Ground state of 16 particles with the Yukawa repulsion exp(−r)/r on a ring torus

16 identical classical particles lie on the torus (ρ − 2)² + z² = 1 (ρ is the distance from the z axis). Each of the 120 pairs adds v = exp(−r)/r, with r the straight-line distance. Enclose the lowest energy E₀ over all configurations.

Bounds are rounded outwards (lower ones down, upper ones up). Gaps come from the printed bounds.

The tangent in r² at r = 4.38 gives v ≥ 0.010552 − 0.00040098r² (rounded outwards). All points lie in a ball of squared radius 9, so Σ_pairs r² ≤ 2304, and E₀ ≥ 0.34. A regular 16-gon at ρ = 3 has the distances 1.171, 2.296, 3.333, 4.243, 4.989, 5.543, 5.885, 6. Unrounded, they give v = 0.265, 0.0438, 0.0107, 0.00339, 0.00137, 0.000706, 0.000473, 0.000413, so E₀ ≤ 5.22.

The best of 600 numerical descents (point group C2h), with its particles grouped by place on the meridian, and with distances and energies from the unrounded positions:
particles | ρ | z | azimuths φ (°) | nearest r | Σv within
3 | 1.83 to 2.02 | 0.99 to 1 | 0 122 238 | 1.89 to 1.91 | 0.0298
3 | 2.62 to 2.75 | 0.66 to 0.78 | 74 180 286 | 1.92 to 1.94 | 0.0073
2 | 2.963 | 0.268 | 34 326 | 1.887 | 0.0109
2 | 2.963 | −0.268 | 146 214 | 1.887 | 0.0109
3 | 2.62 to 2.75 | −0.78 to −0.66 | 0 106 254 | 1.92 to 1.94 | 0.0073
3 | 1.83 to 2.02 | −1 to −0.99 | 58 180 302 | 1.89 to 1.91 | 0.0298
Pairs between rows add 2.6011. The total, verified and rounded up, gives E₀ ≤ 2.698.

Let K(x, x′) = Σ_m K_m(s, s′) cos m(φ − φ′), s being the place on the meridian. If each K_m is a positive semidefinite form in a few functions of s, then Σ_ij K, with i = j included, is a sum of squares. Subtracting it and sharing the one-body terms among the pairs gives E₀ ≥ 120 min [v − 2K(x, x′) + W(x) + W(x′)] with W = −K(x, x)/15. With functions adapted to the trial configuration above, a semidefinite program picks K at sampled positions, and the minimum is then bounded rigorously on small cells that cover all positions. Its dual, the relaxed optimum, is a pair distribution that no configuration need have. The table gives its (uncertified) particle count and mean z in zones cut midway between the rows above, omitting zones with under 0.01 and merging neighbours whose means nearly coincide. Gaps are relative to 16a|v′(a)| = 3.65, with a = 1.90 the median nearest distance.
functions for m = 0, 1, … | relaxed optimum | lower bound | gap | seconds
4 2 1 | 0.03 at 0.83, 0.03 at 0.71, 15.87 at 0.01, 0.04 at −0.7, 0.03 at −0.79 | 1.00 | 47% | 5.2
4 3 2 2 1 | 2.22 at 0.95, 6.68 at 0.46, 0.43 at −0.26, 4.99 at −0.72, 1.68 at −0.93 | 2.185 | 14% | 5.6
6 5 4 3 2 2 1 | 2.77 at 0.97, 3.33 at 0.71, 1.99 at 0.33, 1.55 at −0.29, 3.43 at −0.7, 2.93 at −0.97 | 2.602 | 2.6% | 7.7
8 7 7 5 5 4 3 2 1 1 | 3.95 at 0.99, 1.41 at 0.71, 5.24 at ≈0, 1.55 at −0.72, 3.85 at −0.99 | 2.675 | 0.63% | 9.8
12 11 9 9 7 7 5 5 4 3 2 2 1 1 | 3.61 at 0.99, 1.7 at 0.83, 5.34 at ≈0, 1.78 at −0.82, 3.57 at −0.99 | 2.683 | 0.41% | 14

Of the best kernel's gap of 0.015 (with shares from unrounded values), 29% is the trial's Σ_ij K, led by m = 4 (11%), m = 1 (7%) and m = 0 (5%). Passing from sampled positions to whole cells loses 13%, and the rest is pairs above the minimum.

In all, 2.683 ≤ E₀ ≤ 2.698, a gap of 0.41% against the tangent's 65%.